Ground-state bootstrap of a Fermi–Pasta–Ulam–Tsingou chain with fixed ends

On the whole of ℝ³, with ħ = 1, H = ½(p_x² + p_y² + p_z²) + V and
  V = −[x² + (y − x)² + (z − y)² + z²] + 0.25[x⁴ + (y − x)⁴ + (z − y)⁴ + z⁴] + (x² + y² + z²).
Bound the ground energy E₀ on both sides.

Bounds, including derived ones, are rounded outwards (lower ones down, upper ones up). Widths, growth factors and percentages come from the printed numbers.

Expanded, V = 0.5x⁴ − x³y + 1.5x²y² − xy³ + 0.5y⁴ − y³z + 1.5y²z² − yz³ + 0.5z⁴ − x² + 2xy − y² + 2yz − z². The ground state is invariant under (x, y, z) → (−x, −y, −z) and (x, z) → (z, x). The partial derivatives of V are
  V_x = 2x³ − 3x²y + 3xy² − y³ − 2x + 2y
  V_y = −x³ + 3x²y − 3xy² + 2y³ − 3y²z + 3yz² − z³ + 2x − 2y + 2z
  V_z = −y³ + 3y²z − 3yz² + 2z³ + 2y − 2z
Stationarity, ⟨[H, O]⟩ = 0, gives
  O = xp_x: ⟨p_x²⟩ = 2⟨x⁴⟩ − 3⟨x³y⟩ + 3⟨x²y²⟩ − ⟨xy³⟩ − 2⟨x²⟩ + 2⟨xy⟩
  O = yp_y: ⟨p_y²⟩ = −⟨x³y⟩ + 3⟨x²y²⟩ − 3⟨xy³⟩ + 2⟨y⁴⟩ − 3⟨y³z⟩ + 3⟨y²z²⟩ − ⟨yz³⟩ + 2⟨xy⟩ − 2⟨y²⟩ + 2⟨yz⟩
  O = xp_y − yp_x: −⟨x⁴⟩ + ⟨x³y⟩ − ⟨xy³⟩ − 3⟨xy²z⟩ + 3⟨xyz²⟩ − ⟨xz³⟩ + ⟨y⁴⟩ + 2⟨x²⟩ + 2⟨xz⟩ − 2⟨y²⟩ = 0
  O = yp_z − zp_y: ⟨x³z⟩ − 3⟨x²yz⟩ + 3⟨xy²z⟩ − ⟨y⁴⟩ + ⟨y³z⟩ − ⟨yz³⟩ + ⟨z⁴⟩ − 2⟨xz⟩ + 2⟨y²⟩ − 2⟨z²⟩ = 0
So E₀ = ⟨ε⟩, with ε = 1.5x⁴ − 3x³y + 4.5x²y² − 3xy³ + 1.5y⁴ − 3y³z + 4.5y²z² − 3yz³ + 1.5z⁴ − 2x² + 4xy − 2y² + 4yz − 2z².

Every state has ⟨O†O⟩ ≥ 0, and the ground state also has ⟨O†[H, O]⟩ ≥ 0, as O cannot lower its energy. For O = ∂_x + W, with a polynomial W, these are ⟨P⟩ ≥ 0 and ⟨N⟩ ≥ 0, where
  P = xV_x + W² − W_x, N = ½V_xx − 2WV_x + 0.5|∇W|², and likewise in the other variables.

From below:
  O = ∂_x + 0.6x + 0.2y − 0.1z: P₁ = 2x⁴ − 3x³y + 3x²y² − xy³ − 1.64x² + 2.24xy − 0.12xz + 0.04y² − 0.04yz + 0.01z² − 0.6
  O = ∂_y + 0.2x + 1.1y + 0.2z: P₂ = −x³y + 3x²y² − 3xy³ + 2y⁴ − 3y³z + 3y²z² − yz³ + 0.04x² + 2.44xy + 0.08xz − 0.79y² + 2.44yz + 0.04z² − 1.1
  O = ∂_z − 0.1x + 0.2y + 0.6z: P₃ = −y³z + 3y²z² − 3yz³ + 2z⁴ + 0.01x² − 0.04xy − 0.12xz + 0.04y² + 2.24yz − 1.64z² − 0.6
  ε − 0.5P₁ − 0.5P₂ − 0.5P₃ = 0.5x⁴ − x³y + 1.5x²y² − xy³ + 0.5y⁴ − y³z + 1.5y²z² − yz³ + 0.5z⁴ − 1.205x² + 1.68xy + 0.08xz − 1.645y² + 1.68yz − 1.205z² + 1.15
This equals −0.5 + vᵀGv, where the positive pivots of G's Gaussian elimination show that it is a sum of squares:
  v = (z², yz, y², xz, xy, x², 1), G = [0.5, −0.5, 0.28, 0, −0.07, −0.03, −0.6025; −0.5, 0.94, −0.5, 0.07, 0.08, −0.07, 0.84; 0.28, −0.5, 0.5, −0.08, −0.5, 0.28, −0.8225; 0, 0.07, −0.08, 0.06, 0.07, 0, 0.04; −0.07, 0.08, −0.5, 0.07, 0.94, −0.5, 0.84; −0.03, −0.07, 0.28, 0, −0.5, 0.5, −0.6025; −0.6025, 0.84, −0.8225, 0.04, 0.84, −0.6025, 1.65], pivots ≈ 0.50, 0.44, 0.23, 0.040, 0.030, 0.11, 0.031
Hence E₀ ≥ −0.5.

From above:
  O = ∂_x + 2.6x + 0.2y: N₄ = −10.4x⁴ + 14.8x³y − 14.4x²y² + 4xy³ + 0.4y⁴ + 13.4x² − 12.6xy + 0.7y² + 2.4
  O = ∂_y + 0.2x + 2.8y + 0.2z: N₅ = 0.4x⁴ + 4.4x³y + 0.4x³z − 15.6x²y² − 1.2x²yz + 16xy³ + 2.4xy²z − 1.2xyz² + 0.4xz³ − 11.2y⁴ + 16y³z − 15.6y²z² + 4.4yz³ + 0.4z⁴ + 0.7x² − 13.4xy − 1.6xz + 14.2y² − 13.4yz + 0.7z² + 2.96
  O = ∂_z + 0.2y + 2.6z: N₆ = 0.4y⁴ + 4y³z − 14.4y²z² + 14.8yz³ − 10.4z⁴ + 0.7y² − 12.6yz + 13.4z² + 2.4
  −ε − 0.17N₄ − 0.17N₅ − 0.17N₆ = 0.2x⁴ − 0.264x³y − 0.068x³z + 0.6x²y² + 0.204x²yz − 0.4xy³ − 0.408xy²z + 0.204xyz² − 0.068xz³ + 0.268y⁴ − 0.4y³z + 0.6y²z² − 0.264yz³ + 0.2z⁴ − 0.397x² + 0.42xy + 0.272xz − 0.652y² + 0.42yz − 0.397z² − 1.3192
This equals −1.9 + vᵀGv:
  v = (z², yz, y², xz, xy, x², 1), G = [0.2, −0.132, 0.099, −0.034, 0.014, −0.036, −0.1985; −0.132, 0.402, −0.2, 0.088, −0.08, 0.014, 0.21; 0.099, −0.2, 0.268, −0.124, −0.2, 0.099, −0.326; −0.034, 0.088, −0.124, 0.072, 0.088, −0.034, 0.136; 0.014, −0.08, −0.2, 0.088, 0.402, −0.132, 0.21; −0.036, 0.014, 0.099, −0.034, −0.132, 0.2, −0.1985; −0.1985, 0.21, −0.326, 0.136, 0.21, −0.1985, 0.5808], pivots ≈ 0.20, 0.31, 0.16, 0.014, 0.027, 0.010, 0.029
Hence E₀ ≤ 1.9.

Give weight 1 to x, y and z and weight 2 to each momentum. Both conditions, for all O up to a total weight, and stationarity, for products of two such O, form a semidefinite program in the moments. Its least and greatest ⟨H⟩ bound E₀, and its duals are checked exactly. The width between the bounds is relative to the zero-point energy, E₀ − min V ≈ 2.28.

constraints | free moments | lower | upper | width | seconds
⟨V⟩ with position moments only | 13 | −1.5001 | none | — | 0.04
weight 2, without ⟨O†[H, O]⟩ ≥ 0 | 12 | −0.44 | none | — | 0.04
weight 2 (13 operators) | 12 | −0.44 | 1.52 | 0.86 | 0.07
weight 3 (32 operators) | 32 | 0.753 | 1.09 | 0.15 | 0.2
weight 4 (71 operators) | 65 | 0.78361 | 0.808 | 0.011 | 1
weight 5 (140 operators) | 129 | 0.7839413 | 0.78407 | 5.6×10⁻⁵ | 9
weight 6 (259 operators) | 225 | 0.78394596 | 0.78394698 | 4.5×10⁻⁷ | 91

Trial states give E₀ ≤ 0.857 (Hartree product) and E₀ ≤ 0.78394606 (24 oscillator states a variable). The bootstrap's upper bound passes the first at weight 4.

With constraints left out at weight 4, each bound's distance from the opposite end of the best interval, [0.78394596, 0.78394606], grows by the factor in brackets:

restriction | lower | upper
no product of two momenta | 0.7809 (×9.1) | 0.819 (×1.5)
⟨O†[H, O]⟩ ≥ 0 only to weight 3, stationarity kept | 0.753 (×92) | 1.09 (×13)
⟨O†O⟩ only to weight 3 | 0.762 (×65) | 0.98 (×8.2)
no O of weight 4 acts on x or z | 0.761 (×68) | 1.07 (×12)
no O of weight 4 acts on y | 0.7779 (×18) | 0.98 (×8.2)

The same constraints bound other means. The further columns are uncertified.

mean of | certified at weight 4 | a loose optimum at weight 2, without ⟨O†[H, O]⟩ ≥ 0 | Hartree product state
x² | [0.4689, 0.4769] | 0.82 | 0.46
y² | [0.3496, 0.3558] | 0.48 | 0.32
xy | [−0.0151, −0.0072] | −0.15 | 0 within 10⁻⁴
xz | [−0.002, 0.015] | 0.17 | 0 within 10⁻⁴
x⁴ | [0.571, 0.585] | 0.75 | 0.53
p_x² | [0.582, 0.598] | 0.33 | 0.58

The covariance of x and y is in [−0.0151, −0.0072], so they are anticorrelated. O = x − 0.3y + z − 0.08x³ + 0.09x²y + 0.09yz² − 0.08z³ has zero mean, ⟨O[H, O]⟩ ≤ 0.8348 and ⟨O²⟩ ≥ 0.8032, so E₁ − E₀ ≤ 1.040 (diagonalization gives 1.000). A Gaussian with variances 0.41, 0.32 and 0.41 gives E₀ ≤ 0.912, above the best upper bound by 5.6% of the zero-point energy.